Three proposed lower bounds for three attracting masses, 2, 7 and 9

In the 3D continuum (ħ = 1), three particles with masses 2, 7 and 9 have
H = p₁²/4 + p₂²/14 + p₃²/18 − 5/r₁₂ − 2/r₁₃ − 1/r₂₃.
E is the bottom of the spectrum at zero total momentum.
Test these claims.
(a) With reduced masses 14/9, 18/11 and 63/16, no pair can lie below its own ground state, so E ≥ −175/9 − 36/11 − 63/32.
(b) Replace each −g/r by its tangent in r², −3g/(2d) + gr²/(2d³), with g/d³ = 3mᵢmⱼ. All six modes then have frequency √54, so E ≥ 3√54 − 1.5·(1050^(1/3) + 216^(1/3) + 189^(1/3)).
(c) Pair 12 has at least −175/9, and particle 3, with reduced mass 9/2, is bound best when the pair is one point, so E ≥ −175/9 − (9/2)·3²/2.

Final and intermediate bounds are rounded outwards (lower ones down, upper ones up) unless marked otherwise, with their coefficients rounded in the safe direction. Gaps come from the printed bounds.

1. A trial state. Any state's mean energy bounds E from above. Put r₁₂ = x + y, r₁₃ = x + z, r₂₃ = y + z, with volume r₁₂r₁₃r₂₃ dx dy dz. For the weight exp(−αx − βy − γz), let Π = αβγ. In units of 1/Π³, the overlap (the integral of 1) is 2(α + β + γ)(αβ + αγ + βγ) − 4Π, and the integral of 1/r₁₂ is 2α²β² + (α + β + γ)Π. By parts, ψ = e^(−F) has ⟨p²⟩ = ⟨∇²F⟩/2. Take ψ = exp(−5r₁₂/2 − r₁₃ − 2r₂₃).
ψ² has (α, β, γ) = (7, 9, 6), Π = 378 and overlap 2·22·159 − 4·378 = 5484. 1/r₁₂ gives 2·63² + 8316 = 16254, 1/r₁₃ gives 2·42² + 8316 = 11844 and 1/r₂₃ gives 2·54² + 8316 = 14148.
Then p₁² gives (5/2)·16254 + 11844 = 52479, p₂² gives (5/2)·16254 + 2·14148 = 68931 and p₃² gives 11844 + 2·14148 = 40140. The kinetic energy is (1/4)·52479 + (1/14)·68931 + (1/18)·40140 = 567655/28 and the net attraction is 5·16254 + 2·11844 + 14148 = 119106.
Multiplying the exponents by λ gives ⟨H⟩ ≤ 3.6969λ² − 21.718λ. At λ ≈ 2.937, E ≤ −21.718²/(4·3.6969) ≤ −31.89.

2. A bound that holds. Each of these momenta is conjugate to its pair's separation, and is squared using p₁ + p₂ + p₃ = 0:
k₁₂ = 0.7p₁ − 0.3p₂, k₁₂² = 0.7p₁² + 0.3p₂² − 0.21p₃²
k₁₃ = 0.46p₁ − 0.54p₃, k₁₃² = 0.46p₁² − 0.2484p₂² + 0.54p₃²
k₂₃ = p₂/3 − 2p₃/3, k₂₃² = −2p₁²/9 + p₂²/3 + 2p₃²/3
The kinetic energy is at least 0.285k₁₂² + 0.139k₁₃² + 0.0605k₂₃², term by term:
p₁²: 0.7·0.285 + 0.46·0.139 − (2/9)·0.0605 ≤ 1/4
p₂²: 0.3·0.285 − 0.2484·0.139 + (1/3)·0.0605 ≤ 1/14
p₃²: −0.21·0.285 + 0.54·0.139 + (2/3)·0.0605 ≤ 1/18
As ak² − g/r ≥ −g²/(4a), E ≥ −(25/0.285 + 4/0.139 + 1/0.0605)/4 ≥ −33.26.

3. The claims.
(a) comes to −24.69 (rounded down), and is false: the trial state lies at least 7.2 below it. At zero total momentum the pairs' kinetic energies add up to the total only with the weights (mᵢ + mⱼ)/18, which are 1/2, 11/18 and 8/9.
(b) comes to −10.81 (rounded down), and is false: the trial state lies at least 21.08 below it. −1/r is concave in r², so its tangents lie above it, and the number is an upper bound.
(c) comes to −39.70 (rounded down), and is sound. In Jacobi coordinates the kinetic energy has no cross term, and at fixed r₁₂ the outer part can be shared as 2 : 1 between two atoms.

Result: −33.26 ≤ E ≤ −31.89. Relative to the trial state's total binding, 31.89, the gaps are 4.3% (shared kinetic energy) and 24.5% (claim (c)).